Euler–Rayleigh sums for a finite-range well in three dimensions

(a) A particle in three dimensions has H = p² − λv, with ħ = 1, v = 1 − r² for r < 1 and v = 0 beyond. Enclose the coupling λ₁ above which it has a negative level with angular momentum ℓ = 1. Also bound the next such coupling λ₂ with the same symmetry.
(b) As in (a), with ℓ = 2.

Bounds are rounded outwards (lower ones down, upper ones up). Gaps and percentages come from the rounded numbers as printed.

(a) Writing ψ = rYf(r), with Y a spherical harmonic, makes f a radial function in 5 dimensions, with ∇²f = f″ + 4f′/r and weight r⁴. At zero energy f ∝ 1/r³ outside, so f′(1) = −3f(1). The regular solution of −∇²f = λvf is Σ(−λ)ᵏfₖ, with f₀ = 1, and each rⁿ in vfₖ puts rⁿ⁺²/((n + 2)(n + 5)) into fₖ₊₁. With cₖ = fₖ(1) + fₖ′(1)/3, Σ(−λ)ᵏcₖ is entire of order ½ and equals Π(1 − λ/λⱼ). Newton's identities give sₖ = Σλⱼ⁻ᵏ, and sₖ^(−1/k) < λ₁ < sₖ₋₁/sₖ.

Order 1:
  f₁ = r²/10 − r⁴/28
  c₁ = 1/6 − 1/12 = 1/12
  s₁ = c₁ = 1/12
so λ₁ ≥ 12.

Order 2:
  f₂ = r⁴/280 − 19r⁶/7560 + r⁸/2464
  c₂ = 1/120 − 19/2520 + 1/672 = 23/10080
  s₂ = c₁s₁ − 2c₂ = 1/144 − 23/5040 = 1/420
so λ₁ ≥ 20.4 and λ₁ ≤ 35.

Order 3:
  f₃ = r⁶/15120 − 23r⁸/332640 + 971r¹⁰/43243200 − r¹²/443520
  c₃ = 1/5040 − 23/90720 + 971/9979200 − 1/88704 = 617/19958400
  s₃ = c₁s₂ − c₂s₁ + 3c₃ = 1/5040 − 23/120960 + 617/6652800 = 1/9900
so λ₁ ≥ 21.47 and λ₁ ≤ 23.58.

So 21.47 ≤ λ₁ ≤ 23.58, a gap of 9.7% of λ₁ itself. Numerically (uncertified) λ₁ ≈ 21.680. On the same scale the lower bounds 12.00, 20.40 and 21.47 miss it by 45%, 5.9% and 0.97%, and the upper bounds 35.00 and 23.58 by 61% and 8.8%.

Removing the first term from s₂, which works best, gives λ₂ ≥ (1/420 − 1/23.58²)^(−1/2) ≥ 41.4, against about 73.3 (uncertified).

(b) Writing ψ = r²Yf(r), with Y a spherical harmonic, makes f a radial function in 7 dimensions, with ∇²f = f″ + 6f′/r and weight r⁶. At zero energy f ∝ 1/r⁵ outside, so f′(1) = −5f(1). The regular solution of −∇²f = λvf is Σ(−λ)ᵏfₖ, with f₀ = 1, and each rⁿ in vfₖ puts rⁿ⁺²/((n + 2)(n + 7)) into fₖ₊₁. With cₖ = fₖ(1) + fₖ′(1)/5, Σ(−λ)ᵏcₖ is entire of order ½ and equals Π(1 − λ/λⱼ).

Order 1:
  f₁ = r²/14 − r⁴/36
  c₁ = 1/10 − 1/20 = 1/20
  s₁ = c₁ = 1/20
so λ₁ ≥ 20.

Order 2:
  f₂ = r⁴/504 − 25r⁶/16632 + r⁸/3744
  c₂ = 1/280 − 5/1512 + 1/1440 = 29/30240
  s₂ = c₁s₁ − 2c₂ = 1/400 − 29/15120 = 11/18900
so λ₁ ≥ 41.4 and λ₁ ≤ 86.

Order 3:
  f₃ = r⁶/33264 − 29r⁸/864864 + 1531r¹⁰/129729600 − r¹²/763776
  c₃ = 1/15120 − 29/332640 + 1531/43243200 − 1/224640 = 857/86486400
  s₃ = c₁s₂ − c₂s₁ + 3c₃ = 11/378000 − 29/604800 + 857/28828800 = 7/643500
so λ₁ ≥ 45.1 and λ₁ ≤ 53.6.

So 45.1 ≤ λ₁ ≤ 53.6, a gap of 18% of λ₁ itself. Numerically (uncertified) λ₁ ≈ 46.30. On the same scale the lower bounds 20.0, 41.4 and 45.1 miss it by 57%, 11% and 2.6%, and the upper bounds 86.0 and 53.6 by 86% and 16%.

Removing the first term from s₂, which works best, gives λ₂ ≥ (11/18900 − 1/53.6²)^(−1/2) ≥ 65.3, against about 114.7 (uncertified).